Making a bootstrap see the offset charge of three capacitively coupled Josephson junctions

Superconducting islands 1, 2 and 3 and the ground, 0, are joined by the junctions 1–2, 1–3 (area 0.75) and 2–0. A junction of the default area, 1, has capacitance C and Josephson energy 0.25, in units of e²/2C. A further capacitance C joins each of 1–0, 2–0 and 3–0. H = 4(n − g)ᵀc⁻¹(n − g) + V, where c is the capacitance matrix in units of C, nⱼ = −i ∂/∂φⱼ counts Cooper pairs, with no cut-off, the offset charges are g = (0.3, 0.25, 0.5), and
  V = −0.25 cos φ₂ − 0.1875 cos(φ₁ − φ₃) − 0.25 cos(φ₁ − φ₂).
Bound the ground energy E₀.

Bounds, including those on the charging energy, ε and the shift, are rounded outwards (lower ones down, upper ones up). Gaps and percentages come from the printed numbers.

Here c = [2.75, −1, −0.75; −1, 3, 0; −0.75, 0, 1.75], so the charging energy at g = 0 is (21n₁² + 14n₁n₂ + 18n₁n₃ + 17n₂² + 6n₂n₃ + 29n₃²)/11. With the offsets it is (8400n₁² + 5600n₁n₂ + 7200n₁n₃ + 6800n₂² + 2400n₂n₃ + 11600n₃² − 10040n₁ − 6280n₂ − 14360n₃ + 5881)/4400. With uⱼ = exp(iφⱼ), n − g has the same commutators as n, so squares alone can't prove more than the ground energy at g = 0. But charges are integers, which makes each of these products P nonnegative:
  n₁(n₁ − 1), n₂(n₂ − 1), n₃(n₃ − 1), (n₁ + n₂)(n₁ + n₂ − 1), (n₁ + n₃)(n₁ + n₃ − 1), (n₂ + n₃)(n₂ + n₃ − 1), (n₁ − n₃)(n₁ − n₃ + 1), (n₁ − n₂)(n₁ − n₂ − 1), (n₂ − n₃)(n₂ − n₃ + 1), (n₁ + n₂ + n₃ − 1)(n₁ + n₂ + n₃ − 2)

Subtracting
  0.2n₁(n₁ − 1) + 0.4n₂(n₂ − 1) + 1.9n₃(n₃ − 1) + 0.3(n₁ + n₂)(n₁ + n₂ − 1)
leaves the charging energy (6200n₁² + 2960n₁n₂ + 7200n₁n₃ + 3720n₂² + 2400n₂n₃ + 3240n₃² − 7840n₁ − 3200n₂ − 6000n₃ + 5881)/4400, which is at least 0.6556 for all real n. Its offset can only raise the energy, so E₀ ≥ 0.6556 + min ε, where ε is the local energy of any exp F under (155n₁² + 74n₁n₂ + 180n₁n₃ + 93n₂² + 60n₂n₃ + 81n₃²)/110 + V. Take
  F = 0.23 cos φ₂ + 0.27 cos(φ₁ − φ₃) + 0.13 cos(φ₁ − φ₂)
  ∂₁F = −0.27 sin(φ₁ − φ₃) − 0.13 sin(φ₁ − φ₂)
  ∂₂F = −0.23 sin φ₂ + 0.13 sin(φ₁ − φ₂)
  ∂₃F = 0.27 sin(φ₁ − φ₃)
  ε = (−119427 − 33488 cos φ₁ − 122200 cos φ₂ − 110100 cos(φ₁ − φ₃) − 97600 cos(φ₁ − φ₂) + 49197 cos 2φ₂ − 40716 cos(φ₂ − φ₃) + 8694 cos(φ₁ + φ₂ − φ₃) − 8694 cos(φ₁ − φ₂ − φ₃) + 33488 cos(φ₁ − 2φ₂) + 40824 cos(2φ₁ − 2φ₃) + 40716 cos(2φ₁ − φ₂ − φ₃) + 29406 cos(2φ₁ − 2φ₂))/2200000
A sum of squares proves ε ≥ −0.21, so E₀ ≥ 0.4456. On the charge states (−1, 1, 1), (0, 0, 1), (0, 1, 0), (0, 1, 1), (1, −1, 1), (1, 0, 0),
  H = [11681/4400, −0.125, −0.09375, 0, 0, 0; −0.125, 3121/4400, 0, −0.125, −0.125, −0.09375; −0.09375, 0, 6401/4400, 0, 0, −0.125; 0, −0.125, 0, 6041/4400, 0, 0; 0, −0.125, 0, 0, 3.1275, 0; 0, −0.09375, −0.125, 0, 0, 4241/4400],
and the vector (0.06, 1, 0.06, 0.17, 0.05, 0.31) gives E₀ ≤ 0.645.

Level L imposes ⟨O†O⟩ ≥ 0 on products of up to L of V's exponentials, or up to L − 1 and one charge, and ⟨O†PO⟩ ≥ 0 on products of up to L − 1. The duals are checked exactly. The gap is the distance to the best upper bound, relative to the shift E₀(g) − E₀(0) ≈ 0.673.

L | free moments | lower bound without P | with P | gap | seconds
1 | 30 | −0.09 | 0.51 | 0.18 | 0.05
2 | 238 | −0.0406 | 0.6312 | 0.0025 | 2

A trial state with all |nⱼ| ≤ 9 gives E₀ ≤ 0.6329. At g = 0, the last bound without P and a similar trial state put E₀(0) in [−0.0406, −0.0403], so the shift lies in [0.6715, 0.6735]. At level 2 the heaviest term with P is about 1.7 O†PO, with P = n₃(n₃ − 1) and O ≈ 1 − 0.1u₁u₂⁻¹ + 0.1u₁⁻¹u₂, rounded to tenths and without any smaller terms.

kept at level 2 (selected cases) | lower bound | part of the full gain
no P | −0.0406 | 0%
only ⟨P⟩ ≥ 0 | 0.5899 | 93.9%
only single islands' P | 0.6232 | 98.8%
only P = n₁(n₁ − 1) | 0.0868 | 19.0%
only P = n₂(n₂ − 1) | 0.0366 | 11.5%
only P = n₃(n₃ − 1) | 0.5063 | 81.4%
only P = (n₁ + n₂)(n₁ + n₂ − 1) | 0.1582 | 29.6%
only P = (n₁ + n₃)(n₁ + n₃ − 1) | 0.0118 | 7.8%
only P = (n₂ + n₃)(n₂ + n₃ − 1) | 0.0095 | 7.5%
only P = (n₁ + n₂ + n₃ − 1)(n₁ + n₂ + n₃ − 2) | −0.0382 | 0.4%
everything | 0.6312 | 100%

The last optimum without P has ⟨n⟩ = g, and its least ⟨P⟩ is ⟨n₃(n₃ − 1)⟩ = −0.25, which no integer charge allows.

As the first offset varies, with the products P shifted to follow it:

g₁ | E₀, from level 2 and a trial state
0 | [0.6337, 0.6352]
0.2 | [0.6016, 0.6028]
0.4 | [0.6650, 0.6679]
0.6 | [0.6102, 0.6115]
0.8 | [0.6173, 0.6187]